Casimir bounds for spins 5/2 on a 16-site fragment of the kagome lattice

All 16 sites have spin s = 5/2. H = Σ J Sᵢ·Sⱼ over 24 bonds:
J = 1 on the path 3–4–…–7, the path 10–11–…–14, 1–3, 1–4, 2–5, 2–6, 4–8, 5–8, 6–9, 7–9, 8–11, 8–12, 9–13, 9–14, 10–15, 11–15, 12–16, 13–16
Bound E₀, the lowest of its 2.8×10¹² energies, by splitting H into solvable pieces.

Bounds, including those in the coupled state's steps, are rounded outwards (lower ones down, upper ones up). Gaps, the slack and its shares come from the printed numbers.

If H is a sum of pieces, E₀ is at least the sum of their lowest eigenvalues. S(A) sums the spins on the sites A, so S(A)² = Σ s(s+1) + 2Σ Sᵢ·Sⱼ. Two such spins of sizes a and b, coupled to c (written a ⊗ b → c), have S(A)·S(B) = [c(c+1) − a(a+1) − b(b+1)]/2. Images are under the 8 symmetries generated by (10 15), (1 3) and (1 10)(2 16)(3 15)(4 11)(5 12)(6 13)(7 14).

Minimizing each bond, E₀ ≥ −24×(5/2)×(5/2 + 1) = −210. That would need S₄·S(1,3,5,8) = −4×8.75 = −35, below its minimum −27.5.

A star is a site with some of its neighbours. A linear program shares the couplings among stars:
  0.5 S₄·S(1,3,5,8) ≥ −0.5×(5/2)×(10 + 1) = −13.75; likewise S₁₁·S(8,10,12,15)
  0.5 S₅·S(2,4,6,8) ≥ −0.5×(5/2)×(10 + 1) = −13.75; likewise S₁₂·S(8,11,13,16)
  0.5 S₆·S(2,5,7,9) ≥ −0.5×(5/2)×(10 + 1) = −13.75; likewise S₁₃·S(9,12,14,16)
  0.5 S₈·S(4,5,11,12) ≥ −0.5×(5/2)×(10 + 1) = −13.75
  0.5 S₉·S(6,7,13,14) ≥ −0.5×(5/2)×(10 + 1) = −13.75
  0.5 S₁·S(3,4) ≥ −0.5×(5/2)×(5 + 1) = −7.5; likewise S₃·S(1,4), S₁₀·S(11,15) and S₁₅·S(10,11)
  0.5 S₂·S(5,6) ≥ −0.5×(5/2)×(5 + 1) = −7.5; likewise S₁₆·S(12,13)
  0.5 S₇·S(6,9) ≥ −0.5×(5/2)×(5 + 1) = −7.5; likewise S₁₄·S(9,13)
Pairs in several pieces get their full J: 2×0.5 = 1 on 1–3, 1–4, 2–5, 2–6, 4–5, 4–8, 5–6, 5–8, 6–7, 6–9, 7–9 (and pairs equivalent by symmetry). So E₀ ≥ −2×13.75 − 2×13.75 − 2×13.75 − 13.75 − 13.75 − 4×7.5 − 2×7.5 − 2×7.5 = −170. No weights do better: ⟨Sᵢ·Sⱼ⟩ = −8.75 on 1–3, 10–15; −6.25 on 1–4, 3–4, 5–6, 5–8, 6–9, 8–12, 9–13, 10–11, 11–15, 12–13; −7.5 on 2–5, 2–6, 4–5, 4–8, 6–7, 7–9, 8–11, 9–14, 11–12, 12–16, 13–14, 13–16 obeys all such inequalities at this energy. But it makes S(1,3,4)² = 26.25 + 2×(−8.75 − 2×6.25) = −16.25, below its minimum 0.75.

Adding triangles:
  0.5 S(1,3,4)² ≥ 0.5×(1/2)×(3/2) = 0.375; likewise S(10,11,15)²
  0.5 S(2,5,6)² ≥ 0.5×(1/2)×(3/2) = 0.375; likewise S(12,13,16)²
  0.5 S(4,5,8)² ≥ 0.5×(1/2)×(3/2) = 0.375; likewise S(8,11,12)²
  0.5 S(6,7,9)² ≥ 0.5×(1/2)×(3/2) = 0.375; likewise S(9,13,14)²
Subtract the squares' s(s+1) terms, 12×8.75 = 105. So E₀ ≥ 2×0.375 + 2×0.375 + 2×0.375 + 2×0.375 − 105 = −102.

Any state's mean energy bounds E₀ from above. A collinear state with 2, 4, 9, 10, 12 down frustrates 1–3, 5–6, 5–8, 6–7, 8–11, 11–15, 13–14, 13–16 and gives −16×6.25 + 8×6.25 = −50. In a coupled state Sᵢ acts as gᵢS(A) (projection theorem), with g = 1 at first. Joining A to B adds the energy K times the product S(A)·S(B), where K = Σ J gᵢgⱼ over the bonds between them:
  Align S(2,4) to 5: g = 1/2.
  S₁ with S₃, 5/2 ⊗ 5/2 → 2: product (6 − 8.75 − 8.75)/2 = −5.75, K = 1, energy −5.75; g scales by 1/2 and 1/2.
  S₁₀ with S₁₅, 5/2 ⊗ 5/2 → 2: product (6 − 8.75 − 8.75)/2 = −5.75, K = 1, energy −5.75; g scales by 1/2 and 1/2.
  S₁₂ with S₁₆, 5/2 ⊗ 5/2 → 1: product (2 − 8.75 − 8.75)/2 = −7.75, K = 1, energy −7.75; g scales by 1/2 and 1/2.
  S(1,3) with S(2,4), 2 ⊗ 5 → 3: product (12 − 6 − 30)/2 = −12, K = 2×1×(1/2)×(1/2) = 0.5, energy −6; g scales by (6 − 12)/12 = −1/2 and 3/2.
  S₈ with S(10,15), 5/2 ⊗ 2 → 9/2: product (24.75 − 8.75 − 6)/2 = 5, K = 0, energy 0; g scales by (8.75 + 5)/24.75 = 5/9 and 4/9.
  S(1,2,3,4) with S₅, 3 ⊗ 5/2 → 5/2: product (8.75 − 12 − 8.75)/2 = −6, K = 2×1×(3/4) = 1.5, energy −9; g scales by (12 − 6)/8.75 = 24/35 and 11/35.
  S(12,16) with S₁₃, 1 ⊗ 5/2 → 3/2: product (3.75 − 2 − 8.75)/2 = −3.5, K = 2×1×(1/2) = 1, energy −3.5; g scales by (2 − 3.5)/3.75 = −2/5 and 7/5.
  S(12,13,16) with S₁₄, 3/2 ⊗ 5/2 → 2: product (6 − 3.75 − 8.75)/2 = −3.25, K = 1×(7/5) = 1.4, energy −4.55; g scales by (3.75 − 3.25)/6 = 1/12 and 11/12.
  S(8,10,15) with S₁₁, 9/2 ⊗ 5/2 → 2: product (6 − 24.75 − 8.75)/2 = −13.75, K = 1×(5/9) + 2×1×(2/9) = 1, energy −13.75; g scales by (24.75 − 13.75)/6 = 11/6 and −5/6.
  S₆ with S(8,10,11,15), 5/2 ⊗ 2 → 9/2: product (24.75 − 8.75 − 6)/2 = 5, K = 0, energy 0; g scales by (8.75 + 5)/24.75 = 5/9 and 4/9.
  S(1…5) with S(6,8,10,11,15), 5/2 ⊗ 9/2 → 2: product (6 − 8.75 − 24.75)/2 = −13.75, K = 1×(18/35)×(5/9) + 1×(110/243)×(18/35) + 1×(11/35)×(5/9) + 1×(11/35)×(110/243) = 203/243, energy < −11.4866; g scales by (8.75 − 13.75)/6 = −5/6 and 11/6.
  S(1…6,8,10,11,15) with S₇, 2 ⊗ 5/2 → 3/2: product (3.75 − 6 − 8.75)/2 = −5.5, K = 1×(55/54) = 55/54, energy −605/108; g scales by (6 − 5.5)/3.75 = 2/15 and 13/15.
  S(1…8,10,11,15) with S₉, 3/2 ⊗ 5/2 → 1: product (2 − 3.75 − 8.75)/2 = −5.25, K = 1×(11/81) + 1×(13/15) = 406/405, energy −1421/270; g scales by (3.75 − 5.25)/2 = −3/4 and 7/4.
  S(1…11,15) with S(12,13,14,16), 1 ⊗ 2 → 1: product (2 − 2 − 6)/2 = −3, K = 1×(−121/1458)×(−1/60) + 1×(7/60)×(7/4) + 1×(11/12)×(7/4) + 1×(−1/60)×(11/162) > 1.80858, energy < −5.4257.
So E₀ ≤ −2×5.75 − 7.75 − 6 − 9 − 3.5 − 4.55 − 13.75 − 11.4866 − 605/108 − 1421/270 − 5.4257 < −83.827, with S = 1.

method | certified E₀ | relative gap to −91.259
24 bonds | ≥ −210.000 | 130%
+ 96 stars | ≥ −170.000 | 86%
+ 8 triangles | ≥ −102.000 | 12%
+ mixtures of S(A)², S(B)², S(A)·S(B) on pairs, ≤ 6 connected sites, stars or bicliques (5 s) | ≥ −101.540 | 11%
SDP, ⟨O†O⟩ ≥ 0 for O linear in the spins (50 moments, <0.1 s) | ≥ −105.001 | 15%
SDP, O quadratic (2363 moments, 6 s) | ≥ −94.613 | 3.7%
collinear | ≤ −50.000 | 45%
coupled | ≤ −83.827 | 8.1%
matrix-product state (80 multiplets kept, S = 2, 22 s) | ≤ −91.259 | 0

Uncertified ⟨Sᵢ·Sⱼ⟩, averaged over images, in the matrix-product state (coupled state in brackets): −5.75 (−5.75) on 1–3, −3.21 (−3.03) on 1–4, −4.80 (−6.13) on 2–5, −4.08 (−2.84) on 2–6, −3.46 (−2.25) on 4–5, −3.74 (−5.42) on 4–8, −2.54 (−2.08) on 5–6, −3.52 (−0.98) on 5–8, −4.38 (−5.08) on 6–7, −2.84 (−0.66) on 6–9, −4.09 (−4.68) on 7–9. The last split's slack, −91.259 + 102 = 10.741, divides among its pieces by how far their means in that state (from unrounded correlations) exceed their minima:
piece | mean | minimum | share with images
0.5 S(4,5,8)² | 2.4 | 0.375 | 38%
0.5 S(6,7,9)² | 1.81 | 0.375 | 27%
0.5 S(2,5,6)² | 1.7 | 0.375 | 25%
0.5 S(1,3,4)² | 0.95 | 0.375 | 11%
Rounding makes the shares total 101%.